A ferromagnet with one antiferromagnetic bond on two fused pentagons

For spins ½, Dᵢⱼ = 1/4 − Sᵢ·Sⱼ projects a pair on its singlet. Up to which K is the polarized state, of energy 0, a ground state?
  (a) H = 3D₁₂ + D₁₅ + 3D₁₈ + 2D₂₃ + 2D₃₄ + 3D₄₅ + 3D₅₆ + 2D₆₇ − K·D₇₈
  (b) H = D₁₂ + D₁₅ + 4D₁₈ + 4D₂₃ + 4D₃₄ + D₄₅ + 4D₅₆ + 3D₇₈ − K·D₆₇
  (c) H = 3D₁₂ + 3D₁₈ + D₂₃ + D₃₄ + 3D₄₅ + 3D₅₆ + D₆₇ + D₇₈ − K·D₁₅

Bounds are rounded outwards (lower ones down, upper ones up).

(a) By the octopus inequality of Caputo, Liggett and Richthammer, a star of positive couplings obeys Σᵢ JᵢDₖᵢ ≥ Σ JᵢJⱼDᵢⱼ/ΣJ, summed over the pairs of its ends, just as a star of conductances equals a mesh. Remove sites 2, 3, 4, 1, 5 and 6 in turn:
  3D₁₂ + 2D₂₃ ≥ (6/5)D₁₃
  (6/5)D₁₃ + 2D₃₄ ≥ (3/4)D₁₄
  (3/4)D₁₄ + 3D₄₅ ≥ (3/5)D₁₅, making (8/5)D₁₅
  (8/5)D₁₅ + 3D₁₈ ≥ (24/23)D₅₈
  3D₅₆ + (24/23)D₅₈ ≥ (24/31)D₆₈
  2D₆₇ + (24/31)D₆₈ ≥ (24/43)D₇₈
So H ≥ (24/43 − K)D₇₈, whatever the number of flipped spins.

One flipped spin with amplitudes cᵢ has 2⟨ψ|Dᵢⱼ|ψ⟩ = (cᵢ − cⱼ)². Take the network's voltages, in reverse order: c₇ = 86, c₈ = 0,
  c₆ = (31c₇ + 12c₈)/43 = 62
  c₅ = (23c₆ + 8c₈)/31 = 46
  c₁ = (8c₅ + 15c₈)/23 = 16
  c₄ = (4c₅ + c₁)/5 = 40
  c₃ = (5c₄ + 3c₁)/8 = 31
  c₂ = (3c₁ + 2c₃)/5 = 22
Then 2⟨ψ|H|ψ⟩ = 3·6² + 30² + 3·16² + 2·9² + 2·9² + 3·6² + 3·16² + 2·24² − 86²K = 4128 − 7396K. The threshold is exactly K = 24/43 ≈ 0.5581.

Subtracting the mean of c leaves this unchanged, and makes the squared norm 16657 − 303²/8 = 41447/8. At K = 1, then, the ground-state energy is at least 24/43 − 1 = −19/43 ≥ −0.4419 and at most (4128 − 7396)/(2·(41447/8)) ≤ −0.3153. Numerically (uncertified) it is −0.334.

(b) Remove sites 2, 3, 4, 1, 5 and 8 in turn:
  D₁₂ + 4D₂₃ ≥ (4/5)D₁₃
  (4/5)D₁₃ + 4D₃₄ ≥ (2/3)D₁₄
  (2/3)D₁₄ + D₄₅ ≥ (2/5)D₁₅, making (7/5)D₁₅
  (7/5)D₁₅ + 4D₁₈ ≥ (28/27)D₅₈
  4D₅₆ + (28/27)D₅₈ ≥ (14/17)D₆₈
  (14/17)D₆₈ + 3D₇₈ ≥ (42/65)D₆₇
So H ≥ (42/65 − K)D₆₇.

The voltages are c₆ = 130, c₇ = 0,
  c₈ = (51c₇ + 14c₆)/65 = 28
  c₅ = (27c₆ + 7c₈)/34 = 109
  c₁ = (7c₅ + 20c₈)/27 = 49
  c₄ = (3c₅ + 2c₁)/5 = 85
  c₃ = (5c₄ + c₁)/6 = 79
  c₂ = (c₁ + 4c₃)/5 = 73
Then 2⟨ψ|H|ψ⟩ = 24² + 60² + 4·21² + 4·6² + 4·6² + 24² + 4·21² + 3·28² − 130²K = 10920 − 16900K. The threshold is exactly K = 42/65 ≈ 0.6462.

The squared norm becomes 50761 − 553²/8 = 100279/8. At K = 1, then, the ground-state energy is at least 42/65 − 1 = −23/65 ≥ −0.3539 and at most (10920 − 16900)/(2·(100279/8)) ≤ −0.2385. Numerically it is −0.249.

(c) Remove sites 2, 3, 4, 6, 7 and 8 in turn:
  3D₁₂ + D₂₃ ≥ (3/4)D₁₃
  (3/4)D₁₃ + D₃₄ ≥ (3/7)D₁₄
  (3/7)D₁₄ + 3D₄₅ ≥ (3/8)D₁₅
  3D₅₆ + D₆₇ ≥ (3/4)D₅₇
  (3/4)D₅₇ + D₇₈ ≥ (3/7)D₅₈
  3D₁₈ + (3/7)D₅₈ ≥ (3/8)D₁₅, making (3/4)D₁₅
So H ≥ (3/4 − K)D₁₅.

The voltages are c₁ = 8, c₅ = 0,
  c₈ = (7c₁ + c₅)/8 = 7
  c₇ = (4c₈ + 3c₅)/7 = 4
  c₆ = (3c₅ + c₇)/4 = 1
  c₄ = (7c₅ + c₁)/8 = 1
  c₃ = (4c₄ + 3c₁)/7 = 4
  c₂ = (3c₁ + c₃)/4 = 7
Then 2⟨ψ|H|ψ⟩ = 3·1² + 3·1² + 3² + 3² + 3·1² + 3·1² + 3² + 3² − 8²K = 48 − 64K. The threshold is exactly K = 3/4 = 0.75.

The squared norm becomes 196 − 32²/8 = 68. At K = 1, then, the ground-state energy is at least 3/4 − 1 = −1/4 = −0.25 and at most (48 − 64)/(2·68) = −2/17 ≤ −0.1176. Numerically it is −0.121.